From density inequalities to an energy bound: the thallium atom

The thallium atom has 81 electrons and a fixed nucleus, with H = Σᵢ(−½∇ᵢ² − 81/rᵢ) + W (continuum, nonrelativistic, atomic units), where W sums 1/rᵢⱼ over 3240 pairs. A state with density ρ has kinetic energy T ≥ K∫ρ^(5/3) with K = 2.235 (Lieb–Thirring, with Frank, Hundertmark, Jex and Nam's constant), and ⟨W⟩ ≥ D(ρ) − C∫ρ^(4/3) with C = 1.68 (Lieb–Oxford), where D is the Hartree energy. Use them to bound Tl's lowest energy E.

Bounds are rounded outwards (lower ones down, upper ones up). Gaps and percentages come from the printed numbers.

The Hartree–Fock determinant [Xe] 4f¹⁴ 5d¹⁰ 6s² 6p ²P° gives E ≤ −18961. It has T = 18962 against K∫ρ^(5/3) = 14083, and a repulsion 352 below its Hartree energy against the allowance C∫ρ^(4/3) = 771 (ρ spherically averaged). So Lieb–Thirring gives away 4879, or 26% of T, and Lieb–Oxford 419.

Without W, Lieb–Thirring gives E ≥ −1.471 × 81² × 81^(1/3) ≥ −41759, where the exact shells give −81²(2/2 + 8/8 + 18/18 + 32/32 + 21/50) ≥ −29000. To keep W, use D(ρ) ≥ ∫Vρ − D(σ), which drops D(ρ − σ) ≥ 0. Here σ is a sum of Gaussians of charges q and radii a, with the potential V = Σq erf(r/a)/r. Then E ≥ 81μ − D(σ) + ∫min[Kρ^(5/3) − Cρ^(4/3) − (81/r − V + μ)ρ], minimized over ρ at each point. With (q, a) = (2.3, 0.012), (12.4, 0.058), (32, 0.19), (32.4, 0.63) and μ = −1.2, E ≥ −29049. That is still 49 below the bare shells.

Instead, apply Lieb–Thirring only to a share ε of T, just to tame the concave term, and keep the rest exact. As f(ρ) = εKρ^(5/3) − Cρ^(4/3) ≥ −C²ρ/(4εK), that costs about εT + 81C²/(4εK) = 18962ε + 25.6/ε, which suggests ε ≈ 0.037. The full bound is best at ε = 0.036, which leaves 81 electrons in h = −0.482∇² − 81/r + V − C²/(0.144K), a shift of about 8.77. Then (q, a) = (1.3, 0.011), (5.3, 0.042), (16.3, 0.12), (34.9, 0.35), (21.8, 1.1) gives D(σ) ≤ 7643.04 (the unrounded sum of self-energies near 61.3, 267, 883, 1388, 172 and cross terms near 179, 198, 146, 29.1, 767, 592, 118, 1735, 362, 744) and, per electron, the lower bounds 1s² −2913.88, 2s² −492.49, 2p⁶ −473.23, 3s² −121.82, 3p⁶ −112.88, 3d¹⁰ −96.40, 4s² −32.55, 4p⁶ −28.75, 4d¹⁰ −21.81, 4f¹⁴ −12.52, 5s² −12.23, 5p⁶ −11.00, 5d¹⁰ −9.12, 6s² −9.08, 6p −8.97, so E ≥ −12376.81 − 7643.04 ≥ −20020.

A better line under f is a tangent to its convex envelope g, taken at the local value of σ: f(ρ) ≥ g(σ) + g′(σ)(ρ − σ). For ε = 0.054, g = f above ρ = (C/(2εK))³ = 337, where the determinant has about 21 electrons. Now h = −0.473∇² − 81/r + V + g′(σ), with (q, a) = (0.18, 0.0056), (1.2, 0.013), (5.3, 0.044), (16.3, 0.12), (35.4, 0.35), (21.2, 1.1). The tables give its terms at a few radii (adding V's parts as rounded), and then its filled levels beside the unscreened ones.

r | σ | V | g′(σ)
0.01 | 74300 | 18 + 87 + 134 + 153 + 114 + 22 = 528 | 261
0.03 | 9240 | 6 + 40 + 117 + 150 + 114 + 22 = 449 | 41.6
0.1 | 1050 | 2 + 12 + 53 + 124 + 111 + 22 = 324 | −1.99
0.3 | 77 | 0.6 + 4.0 + 17.7 + 54.3 + 91.4 + 21.2 = 189.2 | −5.85
1 | 1.29 | 0.2 + 1.2 + 5.3 + 16.3 + 35.4 + 17.0 = 75.4 | −5.85
3 | 0.00168 | 0.06 + 0.40 + 1.77 + 5.43 + 11.80 + 7.07 = 26.53 | −5.85
10 | under 0.001 | 0.02 + 0.12 + 0.53 + 1.63 + 3.54 + 2.12 = 7.96 | −5.85

subshell | electrons | −81²/(1.892n²) | determinant's orbital energy | level ≥
1s | 2 | −3468 | −2852 | −2788.57
2s | 2 | −867 | −485 | −476.34
2p | 6 | −867 | −466 | −459.72
3s | 2 | −385 | −117 | −117.24
3p | 6 | −385 | −108 | −109.25
3d | 10 | −385 | −91.7 | −94.22
4s | 2 | −217 | −26.9 | −29.21
4p | 6 | −217 | −22.9 | −25.65
4d | 10 | −217 | −15.7 | −19.02
4f | 14 | −217 | −5.79 | −9.93
5s | 2 | −139 | −4.62 | −9.24
5p | 6 | −139 | −3.23 | −8.07
5d | 10 | −139 | −0.968 | −6.24
6s | 2 | −96.3 | −0.362 | −6.16
6p | 1 | −96.3 | −0.192 | −6.06

With D(σ) ≤ 7695.32 (the unrounded sum of self-energies near 2.31, 44.2, 255, 883, 1428, 163 and cross terms near 17.2, 24.3, 27.6, 20.5, 3.91, 156, 183, 137, 26.1, 763, 600, 115, 1760, 352, 734) and ∫[σg′(σ) − g(σ)] ≤ 301.80, E ≥ −11809.54 − 7695.32 − 301.80 ≥ −19807. Other shares, with σ refitted, give:

ε | constant shift: E ≥ | tangent: E ≥ | gain
0.01 | −21360 | −21357 | 3
0.03 | −20042 | −19940 | 102
0.1 | −20939 | −19948 | 991
0.2 | −23396 | −20465 | 2931

Evaluating each step in the determinant splits the gap (uncertified):

step | constant, ε = 0.036 | tangent, ε = 0.054
Lieb–Oxford | 419 | 419
Lieb–Thirring on εT | 176 | 263
replacing f by a line | 447 | 151
D(ρ − σ) | 2 | 2
the rest (orbital relaxation, mesh and rounding) | 15 | 11

The pointwise, constant and tangent bounds miss the determinant by 53%, 5.6% and 4.5% of its energy. In the last, Lieb–Oxford causes 50% of the gap. The bound −19807 closes 92% of the bare shells' gap. Onsager's smearing, which needs no share of T, gives the best bound, E ≥ −19303. The pointwise, constant and tangent bounds took 0.7, 1 and 9 seconds, but the constant one started from the σ of Onsager's bound, which took 8.